A moment hierarchy for spins 1 on an icosidodecahedron with capped pentagons

All 42 sites have spin s = 1. H = Σ J Sᵢ·Sⱼ over 120 bonds:
J = 1 on the path 1–2–…–42, 1–3, 1–9, 1–23, 1–24, 2–4, 2–5, 2–8, 2–9, 3–16, 3–17, 3–23, 4–6, 4–15, 4–16, 5–7, 5–8, 6–13, 6–14, 6–15, 7–11, 7–12, 7–13, 8–10, 8–11, 9–24, 9–25, 10–25, 10–26, 11–26, 11–27, 12–27, 12–28, 13–28, 13–29, 14–19, 14–29, 15–18, 15–19, 16–18, 17–21, 17–22, 17–23, 18–20, 18–21, 19–29, 19–31, 20–31, 20–32, 21–32, 21–39, 22–38, 22–39, 23–38, 24–37, 24–38, 25–36, 25–37, 26–35, 26–36, 27–34, 27–35, 28–30, 28–34, 29–31, 30–33, 30–34, 31–33, 32–39, 32–40, 33–40, 33–42, 34–42, 35–42, 36–41, 36–42, 37–41, 38–41, 39–41, 40–42
It has 1.1×10²⁰ states and 120 site symmetries. Enclose its ground-state energy E₀.

Bounds are rounded outwards (lower ones down, upper ones up). Gaps and percentages come from the printed bounds.

Luttinger–Tisza. As a matrix, J + diag(μ) ⪰ 0 for μ = 2.19 on {1,5,10,12,14,16,20,22,30,35,37,40} and 2.66 on {2,3,4,6,7,8,9,11,13,15,17,18,19,21,23…29,31,32,33,34,36,38,39,41,42}. Then H + ½Σ μSᵢ² is a sum of squares, and E₀ ≥ −½Σ μ s(s+1) = −½(12×2.19×2 + 30×2.66×2) ≥ −106.080. With s² instead, unentangled states have ⟨H⟩ ≥ −53.040.

Or split H into solvable pieces and their symmetry images, and add up the minima. S(A) sums the spins on the sites A:
  0.25 S(1,2,3)² ≥ 0 [60 images]
  0.25 S(2,3,4)² ≥ 0 [20 images]
Pairs in several pieces get their full J: 2×0.5 = 1 on 1–2, 2–3 (and pairs equivalent by symmetry). Subtract the squares' s(s+1) terms, 60×2 = 120. So E₀ ≥ −120.

Singlets on 1–23, 2–5, 3–16, 4–15, 6–14, 7–12, 8–10, 9–25, 11–27, 13–29, 17–21, 18–20, 19–31, 22–38, 24–37, 26–35, 28–30, 32–39, 33–40, 34–42, 36–41 give E₀ ≤ −21×2 = −42.

Matrix-product states of spin 0 keeping 10, 30, 100 and 300 multiplets (220 s) certify E₀ ≤ −61.325, −63.981, −66.240 and −67.331. From below, minimize ⟨H⟩ over moments that obey ⟨O†O⟩ ≥ 0 for O in a growing span of operators, and two commutator conditions that any ground state meets. Quadratics are Sᵢ·Sⱼ, Sᵢ×Sⱼ and the symmetric traceless tensors SᵢᵃSⱼᵇ (also with i = j). Gaps are relative to the best trial energy, −67.331:
  the identity and the 42 spins, which is Luttinger–Tisza with the best μ (16 moments, <0.1 s): E₀ ≥ −105.704, gap 57%
  + quadratics on the 120 bonds (288 moments, 0.5 s): E₀ ≥ −76.513, gap 14%
  + quadratics on 330 pairs within distance 2 (1379 moments, 7 s): E₀ ≥ −74.866, gap 11%
  + ⟨[H, Sᵢ·Sⱼ×Sₖ]⟩ = 0 on connected sites (1379 moments, 6 s): no gain at this precision
  + ⟨[O†, [H, O]]⟩ ≥ 0 on bonds (1379 moments, 6 s): no gain at this precision
So −1.7826 ≤ E₀/42 ≤ −1.6031. Entanglement gains at least −53.04 + 67.331 = 14.291, and the enclosure's width, 7.535, is 53% of that.

The quadratics gain 30.838 in reaching −74.866. That bound falls to −81.762 (22% of the gain lost) without Sᵢ·Sⱼ, falls to −98.875 (78% of the gain lost) without Sᵢ×Sⱼ and barely changes without the tensors.

Uncertified mean ⟨Sᵢ·Sⱼ⟩ in the last relaxation (trial state in brackets), for 546 of the 861 pairs:
  distance 1: −0.668 (−0.570) on 60 pairs like 1–2, −0.580 (−0.552) on 60 pairs like 2–3
  distance 2: 0.542 (0.463) on 60 pairs like 1–4, −0.090 (−0.129) on 30 pairs like 1–5, 0.415 (0.307) on 60 pairs like 2–6, 0.004 (0.025) on 60 pairs like 2–11
  distance 3: −0.175 (−0.123) on 120 pairs like 1–6
  distance 4: −0.041 (−0.067) on 30 pairs like 1–12
  distance 5: −0.286 (−0.165) on 60 pairs like 1–28
  distance 6: 0.634 (0.368) on 6 pairs like 1–30
The pieces' gap of 78% arises as the trial state's unrounded correlations give 0.25 S(1,2,3)² ≈ 0.65 against 0 and 0.25 S(2,3,4)² ≈ 0.67 against 0.

With ⟨H⟩ at most the trial energy, quadratics and commutators certify that in any ground state ⟨Sᵢ·Sⱼ⟩, averaged over the 60 pairs like 2–3, is in [−0.744, −0.303], out of [−2, 1]. Likewise S(S+1) ≤ 89.1, so the total spin is at most 8.